15 pairs in 30 evenly spaced levels, with constant pairing

A grain has 30 twofold levels at ε₁, …, ε₃₀ = 0, 1, …, 29. With b_i† creating a pair in level i and n_i = b_i†b_i = 0 or 1, H = Σ 2ε_i n_i − Σ G_ij b_i†b_j, where G_ij = 0.5 for all i and j. Bound the lowest energy E of 30 electrons that are all paired (1.6×10⁸ states).

Bounds are rounded outwards (lower ones down, upper ones up). Gaps come from the printed numbers.

The best single filling of 15 levels gives E ≤ 210 − 7.5 = 202.5. Second-order perturbation theory lowers that by 0.5²/2 + 0.5²/4 + 0.5²/4 + 0.5²/6 + … (225 terms) ≈ 2.538, to 199.962, which the bounds below show to be over E. ⟨H⟩ is linear in the positive matrix P_ij = ⟨b_i†b_j⟩ of trace 15, and a single pair's energies are ≥ −2.00, 1.14, 3.27, 5.34, …, so E ≥ 15·(−2.00) = −30.00. Yang's cap of 15·16/30 = 8 on P's eigenvalues gives E ≥ 8·(−2.00) + 7·1.14 ≥ −8.02.

Projected BCS gives E ≤ 192.283, a gain of 10.217 on the single filling, and gaps are shares of that. Minimizing ⟨H⟩ under more and more conditions that every state obeys (⪰ 0 marks a Gram matrix) gives lower bounds:
(1) P ⪰ 0, ⟨n_i⟩ ≤ 1 and Σ⟨n_i⟩ = 15 (465 moments, 0.4 s): E ≥ 54.983, gap 1344%. This optimum has |P(1,2)| = 1.00, above √((1 − ⟨n₁⟩)(1 − ⟨n₂⟩)) = √((1 − 1.00)(1 − 1.00)), which (2) forbids.
(2) Holes, ⟨b_i b_j†⟩ ⪰ 0 (465 moments, 0.3 s): E ≥ 176.057, gap 159%.
(3) Positive density matrices for all 435 sets of two levels (900 moments, 2 s): E ≥ 176.057, no gain to these digits.
(4) ⟨n_i n_j⟩ ⪰ 0 and Σ_j ⟨n_i n_j⟩ = 15⟨n_i⟩ (900 moments, 2 s): E ≥ 191.277, gap 9.8%.
(5) The 60 matrices ⟨m b_i†b_j + (1 − m) b_j b_i†⟩ ⪰ 0, with m = n_k or 1 − n_k and i, j ≠ k (900 moments, 5 s): E ≥ 191.277, no gain to these digits.
At (5), dropping (2) gives 191.146, (3) gives 176.850 and (4) gives 185.335.

Some of the moments at some of these optima (uncertified), beside the trial states':
optimum | (1) | (2) | (4) | projected BCS
⟨n₁⟩ | 1.00 | 0.93 | 0.98 | 0.98
⟨n₁₂⟩ | 0.90 | 0.50 | 0.84 | 0.84
⟨n₁₃⟩ | 0.62 | 0.50 | 0.79 | 0.78
⟨n₁₄⟩ | 0.46 | 0.50 | 0.71 | 0.69
⟨n₁₅⟩ | 0.35 | 0.50 | 0.58 | 0.57
⟨n₁₆⟩ | 0.28 | 0.50 | 0.42 | 0.43
⟨n₁₇⟩ | 0.22 | 0.50 | 0.29 | 0.31
⟨n₁₈⟩ | 0.18 | 0.50 | 0.21 | 0.22
⟨n₁₉⟩ | 0.15 | 0.50 | 0.16 | 0.16
⟨n₃₀⟩ | 0.04 | 0.07 | 0.02 | 0.02
P(15,1) | 0.59 | 0.18 | 0.07 | 0.07
P(15,14) | 0.40 | 0.50 | 0.25 | 0.25
P(15,16) | 0.31 | 0.50 | 0.35 | 0.27
P(15,17) | 0.28 | 0.50 | 0.28 | 0.25
P(15,30) | 0.12 | 0.18 | 0.07 | 0.08
P's top eigenvalue | 15.00 | 8.58 | 3.27 | 3.25

In all, E is 191.277 to 192.283, with the lower bound from step (4), whose own certificate isn't printed. Other sectors are bounded by separate runs of step (5) and of the trial states. A single electron added to level 16 blocks it and brings ε = 15, for an energy of 209.738 to 210.747, while 15 pairs have 191.277 to 192.283 and 16 have 220.824 to 221.826. The first minus the mean of the other two, an odd–even difference, is 2.683 to 4.697, so an unpaired electron in this level costs energy.